Bottom of the lowest band, from local energies, in a rectangular lattice with plane group p2mg

A particle in the infinite continuum has H = −∇² + V, where

V = 5 C₁ − 4 C₂
C₁ = sin x sin y
C₂ = cos 2x cos y

The coordinates are the phases bᵢ·r of the cell's reciprocal basis, so ∇² = ∂x² + 1.5∂y², with energies in units of ħ²b₁²/2m. Reciprocal vectors G = (h, j) have integer entries, and |G|² = h² + 1.5j². Bound the least energy E₀, which is measured from V's mean.

Bounds are rounded outwards (lower ones down, upper ones up). Percentages come from the printed numbers.

Term by term V ≥ −(5×1 + 4×1) = −9, and subdividing the cell proves V ≥ v = −6.41. To improve on E₀ ≥ −6.41, write H = (∇ + ∇S)†·(∇ + ∇S) + ε, with S real and periodic. Here ε = V + ∇²S − |∇S|² is the local energy of exp(−S). The first term is nonnegative and annihilates exp(−S), so min ε ≤ E₀ ≤ max ε (Barta).

Build S from C₁ and C₂. Each symmetrized wave C below has −∇²C = tC, so its coefficient in ∇Cᵢ·∇Cⱼ is that in CᵢCⱼ times (tᵢ + tⱼ − t)/2.

wave | t | size at most
C₁ | 2.5 | 1
C₂ | 5.5 | 1
C₃ = cos 2x | 4 | 1
C₄ = cos 2y | 6 | 1
C₅ = sin x sin 2y | 7 | 1
C₆ = cos 2x cos 2y | 10 | 1
C₇ = sin 3x sin 2y | 15 | 1
C₈ = cos 4x | 16 | 1
C₉ = cos 4x cos 2y | 22 | 1

C₁² = 1/4 − (1/4) C₃ − (1/4) C₄ + (1/4) C₆, so |∇C₁|² = 5/8 − (1/8) C₃ + (1/8) C₄ − (5/8) C₆
C₁C₂ = −(1/4) C₅ + (1/4) C₇, so ∇C₁·∇C₂ = −(1/8) C₅ − (7/8) C₇
C₂² = 1/4 + (1/4) C₄ + (1/4) C₈ + (1/4) C₉, so |∇C₂|² = 11/8 + (5/8) C₄ − (5/8) C₈ − (11/8) C₉

For S = s₁C₁ + s₂C₂, ε has mean −0.625 s₁² − 1.375 s₂², and its terms include C₁ times 5 − 2.5 s₁ and C₂ times −4 − 5.5 s₂.

The coefficients 2 and −8/11 would make ∇²S cancel V. Tuned for a term-by-term estimate, S = 0.45 C₁ − 0.58 C₂ gives
ε = −0.5891125 + 3.875 C₁ − 0.81 C₂ + 0.0253125 C₃ − 0.2355625 C₄ − 0.06525 C₅ + 0.1265625 C₆ − 0.45675 C₇ + 0.21025 C₈ + 0.46255 C₉.
The waves add up to at most 6.268 in size, so E₀ ≥ −6.86, which is no better than v.

Tuned for the true minimum, S = 0.91 C₁ − 0.49 C₂ gives
ε = −0.8477 + 2.725 C₁ − 1.305 C₂ + 0.1035125 C₃ − 0.253575 C₄ − 0.111475 C₅ + 0.5175625 C₆ − 0.780325 C₇ + 0.1500625 C₈ + 0.3301375 C₉.
At (π/2, 3π/2), ε ≈ −3.09, and subdivision proves −3.21 ≤ ε ≤ 3.1 everywhere.

Since min ε is concave in S, it can be maximized numerically, and then proved by subdivision. The listed waves join S in order of their terms' sizes in the last ε above. The shortfall is measured from the upper end of −2.3586 ≤ E₀ ≤ −2.3585, which Ritz's method and a Schur complement give in 469 fully symmetric functions (the ground state is positive, so it has that symmetry).

waves in S | rounded coefficients of C₁, C₂ | E₀ ≥ | relative shortfall | time
C₁ and C₂ | 0.91, −0.49 | −3.206 | 36% | 40 ms
+ C₆, C₇ | 0.94, −0.67 | −3.009 | 28% | 28 ms
+ C₄, C₈, C₉ | 1.3, −0.63 | −2.679 | 14% | 52 ms
+ C₃, C₅ | 1.2, −0.62 | −2.641 | 12% | 66 ms
+ 9 more from the previous row's ε | 1.4, −0.55 | −2.426 | 2.9% | 0.2 s
+ 18 more from the previous row's ε | 1.5, −0.59 | −2.377 | 0.78% | 1.8 s

Add one wave to C₁ and C₂ and optimize again, for six of the seven others. C₄ with a rounded coefficient of −0.064 gives E₀ ≥ −3.050 (removing 18% of the shortfall), C₅ with −0.030 gives −3.103 (12%), C₆ with 0.053 gives −3.158 (5.7%), C₇ with −0.045 gives −3.031 (21%), C₈ with 0.011 gives −3.084 (14%) and C₉ with 0.0099 gives −3.184 (2.6%).

Second-order perturbation theory gives −5²×(1/4)/2.5 − 4²×(1/4)/5.5 ≈ −3.227, which is provably too low, by about 37% of |E₀|.